SU(4) electrons at fillings 1/5, 9/10 and 11/10 of the lowest Landau level, between two metal gates

Electrons with four degenerate flavours on the infinite plane are confined to the lowest Landau level, with ν particles per flux quantum. Lengths are in magnetic lengths ℓ, and energies in e²/ℓ. Metal planes lie at distance 1.5 on both sides. The pair potential is v(r) = Σⱼ (−1)ʲ/√(r² + 9j²), summed over all integers j, with transform v̂(k) = 2π tanh(1.5k)/k. We bound ε, the least interaction energy per particle less the uniform mean field, over all flavour states, in this projected model.

Bounds are rounded outwards: lower ones and their terms down, and upper ones (the trial states' energies) up. Gaps and percentages come from the printed numbers.

The guiding centres Rⱼ have a structure factor s = ⟨|Σⱼ exp(ik·Rⱼ)|²⟩/N ≥ 0, averaged over angles and without the mean density's peak. Write x = k² and [f] = ∫s f exp(−x/2) dx. A particle has on average aₘ = 2ν − 2(−1)ᵐ + [Lₘ] ≥ 0 partners of relative angular momentum m, with Laguerre's Lₘ(x). Swapping a pair's flavours gives −(−1)ᵐ, so the SU(4) generators' structure factor, also nonnegative, has moments [Lₘ]′ = 15/2 − (5/4)aₘ for even m and −15/2 + (3/4)aₘ for odd m. With U = v̂/(4π), ε = ε₀ + [U]/2, where ε₀ = −½∫U exp(−x/2) dx = −0.42101, rounded down. Since s ≥ 0, any W ≤ U has [W] ≤ [U], and any Y ≥ 0 has [Y] ≥ 0. A certificate is a W whose moment the constraints bound from below. Interval arithmetic proves each inequality for all x > 0.

ν = 1/5.
W = 0.4L₀ + 0.06L₁ = 0.46 − 0.06x ≤ U

x | 0.5 | 1 | 2.5 | 4 | 7 | 10 | 15
U | 0.5557 | 0.4526 | 0.3108 | 0.2488 | 0.1888 | 0.1581 | 0.1291
W | 0.4300 | 0.4000 | 0.3100 | 0.2200 | 0.0400 | −0.1400 | −0.4400

So [W] = 0.68 − 0.92ν + 0.4a₀ + 0.06a₁, and ε ≥ −0.42101 + 0.24800 = −0.17301.

ν = 9/10.
W = 0.185L₀ + 0.001L₃ = 0.186 − 0.003x + 0.003x²/2 − 0.001x³/6 ≤ U

x | 0.5 | 1 | 2 | 3.3 | 8.5 | 15
U | 0.5557 | 0.4526 | 0.3435 | 0.2729 | 0.1714 | 0.1291
W | 0.1849 | 0.1843 | 0.1847 | 0.1864 | 0.1665 | −0.0840

So [W] = 0.368 − 0.372ν + 0.185a₀ + 0.001a₃, and ε ≥ −0.42101 + 0.01660 = −0.40441.

ν = 11/10. No short certificate was found that gains much.

Upper bounds come from Hartree–Fock states with full flavours and one partly filled. Uniform occupation f of a flavour gives its particles fε₀. Each crystal starts as named and is iterated towards self-consistency, which changes its pattern where marked. Two crystals that converged poorly are left out.

State | ν = 1/5 | ν = 9/10 | ν = 11/10
uniform occupation | −0.0842 | −0.3789 | −0.3865
stripes | −0.1259 (period 4.5) | −0.3819 (period 5.4) | −0.3890 (period 5.4)
triangular Wigner crystal | −0.1392 | −0.3824 (of holes) | −0.3894
triangular crystal of 2-particle bubbles | −0.1327 (relaxed to a honeycomb) | – | –

Optimized lower bounds follow, first from the pair constraints up to a given m, and last with one group of them left out.

Constraints | ν = 1/5 | ν = 9/10 | ν = 11/10 | Time
s ≥ 0 alone | −0.4211 | −0.4211 | −0.4211 | –
m ≤ 1 | −0.1724 | −0.4099 | −0.4211 | 0.03 s
m ≤ 3 | −0.1491 | −0.4040 | −0.4211 | 0.04 s
m ≤ 5 | −0.1448 | −0.4038 | −0.4211 | 0.05 s
m ≤ 7 | −0.1441 | −0.4038 | −0.4211 | 0.08 s
m ≤ 11 | −0.1441 | −0.4037 | −0.4211 | 0.09 s
m ≤ 15 | −0.1441 | −0.4037 | −0.4211 | 0.1 s
m ≤ 19 | −0.1440 | −0.4037 | −0.4211 | 0.1 s
m ≤ 18 without aₘ ≥ 0 | −0.4211 | −0.4211 | −0.4211 | –
m ≤ 19 without the flavour channel | −0.1440 | −0.4037 | −0.4211 | –

With gaps relative to the best trial energy:
At ν = 1/5, −0.1440 ≤ ε ≤ −0.1392 (3.4%); at maximal polarization, the pair constraints of the one partly filled flavour give no better bound.
At ν = 9/10, −0.4037 ≤ ε ≤ −0.3824 (5.6%); at maximal polarization, the pair constraints of the one partly filled flavour give ε ≥ −0.3826.
At ν = 11/10, −0.4211 ≤ ε ≤ −0.3894 (8.1%); at maximal polarization, the pair constraints of the one partly filled flavour give ε ≥ −0.3896.

The first amplitudes at the relaxations' optima are uncertified, and 0 means under 0.0005. They're left out for ν = 11/10.

m | 0 | 1 | 2 | 3 | 4 | 5 | 6 | 7
pseudopotential Vₘ | 0.508 | 0.122 | 0.0517 | 0.0263 | 0.0148 | 0.00888 | 0.00559 | 0.00365
ν = 1/5: aₘ with pair constraints | 0 | 0 | 0 | 0 | 0 | 0 | 0 | 0
in the best trial state | 0 | 0.01 | 0 | 0.17 | 0 | 0.71 | 0 | 1.38
ν = 9/10: aₘ with pair constraints | 0 | 2.33 | 3.67 | 0 | 0 | 2.36 | 6.67 | 0
in the best trial state | 0 | 3.56 | 0 | 3.56 | 0 | 3.56 | 0 | 3.56